A biaxial molecular magnet of spin 12 in a tilted field: bounds from sums of squares

A giant spin has the anisotropy D S_z² + E′(S_x² − S_y²), with D = 1 and E′ = −0.1, so that x is its easy axis and z its hard one. The Zeeman field is (20, 0, 12). On the 25 states of S = 12, with [S_x, S_y] = iS_z,
H = −0.1 S_x² + 0.1 S_y² + S_z² − 20 S_x − 12 S_z.
Bound the lowest eigenvalue E.

Bounds are rounded outwards (lower ones down, upper ones up). Gaps and percentages come from the printed numbers, unless stated otherwise.

A coherent state along the unit vector n has ⟨S_x²⟩ = 138 n_x² + 6, so ⟨H⟩ = −13.8 n_x² + 13.8 n_y² + 138 n_z² − 240 n_x − 144 n_z + 6. At n = (√0.9324, 0, 0.26), E ≤ −266.724. At the unrounded minimum the curvatures of ⟨H⟩/S are 25.32 and 44.30, so harmonic fluctuations would lower its −266.7246 by (√44.30 − √25.32)²/4, to −267.3839 (uncertified). With m the projection on the unrounded best n, the states m = 11 and 10 lie 34.8 and 68.5 above m = 12, and |⟨12|H|10⟩| ≈ 6.85. Mixing m ≥ 10 gives E ≤ −267.4043, m ≥ 8 gives E ≤ −267.4229 and m ≥ 4 gives E ≤ −267.4234.

Berezin–Lieb. H is an integral over coherent-state projectors, which resolve the identity, of a function found by S_x → 13 n_x and S_x² → 13·13.5 n_x² − 6.5. So E is at least that function's minimum on the sphere. The function is −17.55 n_x² + 17.55 n_y² + 175.5 n_z² − 260 n_x − 156 n_z − 6.5. Adding 150.93 (n² − 1) and completing squares, E ≥ −6.5 − 150.93 − 130²/133.38 − 78²/326.43 ≥ −302.774.

Real squares. Adding 0.93 times the Casimir S_x² + S_y² + S_z² = 156 gives H + 145.08 = 0.83 S_x² + 1.03 S_y² + 1.93 S_z² − 20 S_x − 12 S_z. Completing each square, E ≥ −145.08 − 10²/0.83 − 6²/1.93 ≥ −284.215. Equality would need the sharp values S_x ≈ 12.0, S_y = 0 and S_z ≈ 3.11, against ΔS_y ΔS_z ≥ |⟨S_x⟩|/2 ≈ 6.

Complex squares are positive too, and bring in the commutators:
A = 0.806 S_x + 0.155 iS_y − 9.318, A†A = 0.649636 S_x² + 0.024025 S_y² − 15.020616 S_x − 0.12493 S_z + 86.825124,
B = 1.906 S_z − 1.364 iS_y − 5.9225, B†B = 1.860496 S_y² + 3.632836 S_z² − 2.599784 S_x − 22.57657 S_z + 35.07600625.
With 0.906 times the Casimir,
H + 141.336 = 0.806 S_x² + 1.006 S_y² + 1.906 S_z² − 20 S_x − 12 S_z = A†A/0.806 + B†B/1.906 + r S_y² − 9.318²/0.806 − 5.9225²/1.906,
where r = 1.006 − 0.155²/0.806 − 1.364²/1.906 ≈ 6.6×10⁻⁵ > 0. So E ≥ −141.336 − 9.318²/0.806 − 5.9225²/1.906 ≥ −267.463.

Diagonalization gives E ≤ −267.423496, which is about 0.699 below the best coherent state's −266.7246. Gaps are shares of that 0.699. The ground state's unrounded moments give ⟨A†A/0.806⟩ ≈ 0.035, ⟨B†B/1.906⟩ ≈ 0.0033 and ⟨r S_y²⟩ ≈ 0.00053. The harmonic estimate is too high by 5.7%. The best sums of squares of polynomials of degree d in the spin give these bounds, beside the (uncertified) moments of their dual solutions. Each row has its own certificate, which isn't printed, so d = 1 can beat the rounded squares above.
d | operators | E ≥ | gap | ⟨S_x²⟩ | ⟨S_y²⟩ | ⟨S_z²⟩ | ⟨S_x⟩ | ⟨S_z⟩ | time
1 | 4 | −267.461841 | 5.5% | 134.12 | 8.08 | 13.80 | 11.57 | 3.11 | 30 ms
2 | 9 | −267.423497 | 0.00014% | 134.17 | 7.95 | 13.87 | 11.57 | 3.11 | 80 ms
exact | – | −267.423497 | – | 134.17 | 7.95 | 13.87 | 11.57 | 3.11 | –

For other spins, with the linear terms multiplied by S/12, the energy, that scale and each method's gap are below. The row S = 12 uses the figures above, and the others unrounded ones.
S | E ≤ | scale | Berezin–Lieb | real squares | d = 1 | d = 2
3 | −15.686 | 0.164 | 5691% | 2481% | 24% | ≤0.01%
6 | −65.488 | 0.343 | 5253% | 2422% | 11% | ≤0.01%
12 | −267.423 | 0.699 | 5057% | 2402% | 5.5% | 0.00014%
24 | −1080.621 | 1.41 | 4965% | 2395% | 2.7% | ≤0.01%
48 | −4344.334 | 2.84 | 4920% | 2392% | 1.3% | ≤0.01%